Two-sided bounds on the lowest S level of a bulk D⁻ centre with masses 1.1 : 1

Particles 1 and 2 are electrons from different bands, with masses 1.1 and 1, and 3 is a fixed donor. They move in a continuous medium with parabolic bands and 1/r potentials. With ħ = e²/ε = 1,
H = p₁²/2.2 + p₂²/2 − 1/r₁ − 1/r₂ + 1/r₁₂,
where r₁ and r₂ are measured from particle 3.
The S sector has L = 0 and even parity. Its continuum starts at E∞ = −0.55, the 1s energy of the neutral donor (1, 3). Enclose its lowest level E₁, relative to the binding energy B₁ = E∞ − E₁.

Bounds and the final range are rounded outwards (lower ends down, upper ends up). Gaps, shortfalls and percentages in the text come from the printed numbers, unless stated otherwise.

Dropping the repulsion. Removing the positive term 1/r₁₂ lowers every level and leaves the hydrogenic energies −0.55/n₁² − 0.5/n₂², of which those with both particles above 1s lie in the continuum. So E₁ ≥ −1.05000 (1s1s), E₂ ≥ −0.67500 (1s2s) and E₃ ≥ −0.63750 (2s1s). Particle 1's orbital is named first. The radial functions begin 1s ∝ exp(−1.1r₁), 2s ∝ (1 − 0.55r₁) exp(−0.55r₁), 1s ∝ exp(−r₂) and 2s ∝ (1 − 0.5r₂) exp(−0.5r₂).

Bazley's projection. Part of the repulsion can be put back: summed over the lowest j of these states, Cauchy–Schwarz gives 1/r₁₂ ≥ Σ |m⟩(D⁻¹)ₘₙ⟨n| with Dₘₙ = ⟨m|r₁₂|n⟩. For 1s1s, 1s2s and 2s1s,
D ≈ [2.09, −0.463, −0.397; −0.463, 6.18, −0.0432; −0.397, −0.0432, 5.69],
D⁻¹ ≈ [0.493, 0.0372, 0.0347; 0.0372, 0.165, 0.00385; 0.0347, 0.00385, 0.178],
whose diagonal keeps 75%, 77% and 78% of their mean repulsions 0.654, 0.213 and 0.228. Adding such a matrix, unrounded, to the j energies and diagonalizing gives the bounds below, for some of the j tried. States left out keep their energies, and are named in brackets where they set a bound.
j | up to | E₁ ≥ | E₂ ≥
1 | 1s1s | −0.67500 (1s2s) | −0.63750 (2s1s)
2 | 1s2s | −0.63750 (2s1s) | −0.60556 (1s3s)
3 | 2s1s | −0.60556 (1s3s) | −0.58409
8 | 3s1s | −0.58405 | −0.56021 (1s7s)
9 | 1s7s | −0.58405 | −0.55782 (1s8s)
11 | 1s9s | −0.58404 | −0.55500 (1s10s)
13 | 1s11s | −0.58404 | −0.55348 (1s12s)
14 | 1s12s | −0.58404 | −0.55296 (1s13s)

Temple and Lehmann. Take the bound on E₂ as ρ = −0.55296. No level lies between E₁ and ρ, so (H − E₁)(H + 0.55296) ≥ 0. Any ψ with ⟨H⟩ < −0.55296 and variance σ² then gives E₁ ≥ ⟨H⟩ − σ²/(−0.55296 − ⟨H⟩). Temple's bound uses the lowest Rayleigh–Ritz function, and Lehmann's the function that maximizes the right-hand side, among
ψ = P(Ω) exp(−1.1r₁ − 0.52r₂) + P(Ω − 1) exp(−0.57r₁ − r₂) + P(Ω − 1) exp(−1.9r₁ − 1.9r₂),
where each P(n) is any polynomial of degree n in r₁, r₂, r₁₂ (absent for n < 0). For φ = exp(−1.1r₁ − 0.52r₂), with θᵢ the angle at particle i,
Hφ/φ ≈ −0.6852 − 0.48/r₂ + 1/r₁₂,
[H, r₁₂]φ/φ ≈ −1.91/r₁₂ + cos θ₁ + 0.52 cos θ₂,
so a factor 1 + 0.524r₁₂ cancels φ's pole at r₁₂ = 0. The table gives the Ritz upper bound, that function's variance, the two lower bounds, and the gap from Lehmann to Ritz.
Ω | terms | Ritz | σ² | Temple | Lehmann | gap/B₁ | seconds
0 | 1 | −0.5047 | 0.120 | – | – | – | 0.01
1 | 6 | −0.555704 | 0.00945 | −4.0 | −3.7 | 330 | 0.01
2 | 18 | −0.558961 | 0.00148 | −0.81 | −0.656 | 10 | 0.03
3 | 40 | −0.559488 | 1.72e-4 | −0.586 | −0.5673 | 0.81 | 0.07
4 | 75 | −0.559569 | 6.67e-5 | −0.570 | −0.56033 | 0.079 | 0.2
5 | 126 | −0.559592 | 1.64e-5 | −0.5621 | −0.55970 | 0.011 | 0.7
6 | 196 | −0.559598 | 5.50e-6 | −0.56043 | −0.559629 | 0.0032 | 2
7 | 288 | −0.559599 | 1.63e-6 | −0.55985 | −0.559611 | 0.0013 | 5
Up to Ω = 0 the Ritz value exceeds −0.55296, so no lower bound is given. Interval arithmetic certifies −0.559611 ≤ E₁ ≤ −0.559599, and the upper bound gives the scale B₁ ≈ 0.009599.

Where the slack in E₁ is. By quadrature, each range of the larger distance holds these shares of the Ritz function's probability and variance:
max(r₁, r₂) | probability at Ω = 5 | σ² at Ω = 1 | σ² at Ω = 5
below 0.5 | 0.1% | 7.9% | 58.2%
0.5 to 2 | 14.4% | 44.7% | 21.5%
2 to 5 | 51.7% | 35.4% | 6.4%
5 to 10 | 26.2% | 11.5% | 5.3%
above 10 | 7.6% | 0.5% | 8.6%

What mattered for E₁. With the space at Ω = 5 restricted in one way at a time, the unrounded bounds lie this far from the unrounded Ritz value at Ω = 7, in units of B₁:
restriction | terms | Ritz above | Lehmann below
full space | 126 | 7.3e-4 | 0.010
without exp(−0.57r₁ − r₂) | 91 | 0.012 | 1.5
without exp(−1.9r₁ − 1.9r₂) | 91 | 0.0016 | 0.68
no r₁₂ in P | 51 | 1.0 | – (Ritz above ρ)
even powers of r₁₂ in P | 78 | 0.048 | 120
P linear in r₁₂ | 86 | 0.0022 | 2.0
P quadratic in r₁₂ | 108 | 7.5e-4 | 0.074
exact cusps for each exponential | 80 | 0.0016 | 0.099

Lehmann's bound on E₁ at Ω = 5, with other proved values of ρ, each rounded down, and its shortfall from the upper bound −0.559599:
level that ρ bounds, and how | ρ | E₁ ≥ | shortfall/B₁
E₂, Bazley, j = 9 | −0.55782 | −0.56001 | 0.043
E₂, as above | −0.55296 | −0.55970 | 0.011

Bazley's slack. At j = 14, with an eigenvector of about 0.872 1s1s − 0.428 1s2s − 0.23 2s1s − 0.036 3s1s + …, the bound E₁ ≥ −0.58404 falls short of the best upper bound by 2.5 B₁. By the unrounded bounds, adding the single state 2s2s recovers 0.028% of the shortfall, 2p2p 6.1%, 2s3s 0.0085%, 2p3p 0.38%, 3s2s 0.0072% and 3p2p 0.61%. These gains needn't add, and these states together recover 8.5%.

What follows. Far out, electron 2 feels no net Coulomb force, yet Ω = 1 already proves binding, and B₁ is 1.75% of |E∞|. These bounds don't exclude a second S level, which would be bound by at most 0.00296. The last 3 columns show how far each lower bound falls short of the best upper one, divided by that level's scale.
k | Bₖ | no repulsion | Bazley | Lehmann
1 | 0.009599 to 0.009611 | 51 | 2.5 | 0.0013